Exactly solvable pieces for the spin-5/2 Heisenberg model on the stacked honeycomb lattice, J = (1/2, 1)

Spins 5/2 sit on the infinite stacked honeycomb lattice (identical layers directly above each other). Its 3D cell has two sites (A1, A2), and A2(−1,0,0) is A2 shifted by (−1,0,0) cells. Each cell's five bonds form two symmetry classes:
class 1, J₁ = 1/2: A1–A2, A1–A2(−1,0,0), A1–A2(0,−1,0) (in a layer, making sheets)
class 2, J₂ = 1: A1–A1(0,0,1), A2–A2(0,0,1) (between layers, making chains)
H = Σ J Sᵢ·Sⱼ counts each bond once, with ħ = 1. Bound the ground-state energy per site, e.

Decimal bounds are rounded outwards (lower ones down, upper ones up). Gaps and percentages come from the printed numbers.

Let cₖ be the mean of ⟨S·S⟩ over class k. The classes have 3/2 and 1 bonds per site, so e = (3/4)c₁ + c₂. An operator inequality on a small piece, averaged over its symmetry copies, constrains c₁ and c₂ in any state. Minimizing e under such constraints gives a lower bound. A piece's sites are numbered as listed, and a sum of spins shares its letter with its quantum number.

Single bonds allow −35/4 ≤ c₁, c₂ ≤ 25/4, so e ≥ −245/16, with the optimum c = (−35/4, −35/4).

Stars.
(a) On the three-arm star {A1, A2, A1(0,0,1), A1(0,0,−1)}, K = S₂+S₃+S₄ and T = S₁+K give S₁·K = (1/2)T(T+1) − (1/2)K(K+1) − 35/8, with minimum −85/4 at (K, T) = (15/2, 5) (next −75/4 at (13/2, 4), then −65/4 at (11/2, 3)). Its bonds 1–2 (class 1) and 1–3, 1–4 (class 2) give c₁ + 2c₂ ≥ −85/4, which the last optimum's −105/4 violates.
(b) On the four-arm star {A1, A2, A1(0,0,1), A1(0,0,−1), A2(−1,0,0)}, K = S₂+S₃+S₄+S₅ and T = S₁+K give S₁·K = (1/2)T(T+1) − (1/2)K(K+1) − 35/8, with minimum −55/2 at (K, T) = (10, 15/2) (next −25 at (9, 13/2), then −45/2 at (8, 11/2)). Its bonds 1–2, 1–5 (class 1) and 1–3, 1–4 (class 2) give 2c₁ + 2c₂ ≥ −55/2, which the last optimum's −35 violates.
By (a) and (b), e = (1/4)(c₁ + 2c₂) + (1/4)(2c₁ + 2c₂) ≥ −85/16 − 55/8 = −195/16, now at c = (−25/4, −15/2).

Complete multipartite pieces.
(c) On the square {A1, A2(0,0,1), A2, A1(0,0,1)} (opposite corners first), K = S₁+S₂, L = S₃+S₄ and T = K+L give K·L = (1/2)T(T+1) − (1/2)L(L+1) − (1/2)K(K+1), with minimum −30 at (K, L, T) = (5, 5, 0) (next −29 at (5, 5, 1)). Its bonds 1–3, 2–4 (class 1) and 1–4, 2–3 (class 2) give 2c₁ + 2c₂ ≥ −30, which the last optimum's −55/2 satisfies.
They gain nothing, as c = (−25/4, −15/2) still satisfies the one inequality kept for these pieces.

Trial states give upper bounds.
Put A2 down and A1 up, reversing with each step along the third axis. Then 3 of 3 and 2 of 2 bonds are antiparallel, so c = (−25/4, −25/4) and e ≤ −175/16 = −10.9375.
On each antiparallel bond, with i up and j down, now apply exp(−2iθ SˣᵢSʸⱼ), and write s = sin θ, u = cos θ. These gates commute, and a partner of spin S shortens a site's mean spin by u^(2S). Summing 2S over a site's partners gives m = 25. With g = uᵐ⁻¹, a gated bond's ⟨S·S⟩ is multiplied by gᵢgⱼ + s(gᵢ + gⱼ):
  c₁ = −(25/4)u⁴⁸ − (25/2)su²⁴
  c₂ = −(25/4)u⁴⁸ − (25/2)su²⁴
At s = 0.04, c ≈ (−6.5048, −6.5048) and e ≤ −11.3834.

Each row keeps the pieces above it, except in the last column. Gaps run from the exact fractions above to the −11.3834 of the gated state, relative to its magnitude.
pieces added | inequalities kept for these pieces (the strongest for each left side) | e ≥ | gap | e ≥ from these and single bonds
single bonds | 4 | −15.3125 | 35% | −15.3125
stars | 7 | −12.1875 | 7.1% | −12.1875
complete multipartite pieces | 1 | −12.1875 | 7.1% | −13.4375
The last column also rests on:
  for complete multipartite pieces, e = (1/4)c₂ + (3/8)(2c₁ + 2c₂) ≥ −35/16 − 45/4 = −215/16
Of the inequalities kept in all rows together, five aren't printed above, as no bound in the table needs them.

So −12.1875 ≤ e ≤ −11.3834. The gated state leaves slack 1.7356 in (a) and 1.4808 in (b). Multiplied by 1/4 and 1/4, that is 54% and 46% of the gap of 0.8041. With e ≤ −11.3834, the inequalities above force c₁ ≤ −3.511; c₂ ≤ −4.820.

Varying J₁ alone also uses:
  2c₂ ≥ −15, from equal weights on the two-arm star {A1, A1(0,0,1), A1(0,0,−1)}
  3c₁ + c₂ ≥ −55/2, from equal weights on the four-arm star {A1, A2, A1(0,0,1), A2(−1,0,0), A2(0,−1,0)}
  3c₁ + 2c₂ ≥ −135/4, from equal weights on the five-arm star {A1, A2, A1(0,0,1), A1(0,0,−1), A2(−1,0,0), A2(0,−1,0)}
The bound is then a broken line:
J₁ | optimal c | e ≥
0 to 1 | (−25/4, −15/2) | −15/2 − (75/8)J₁
1 to 2 | (−85/12, −25/4) | −25/4 − (85/8)J₁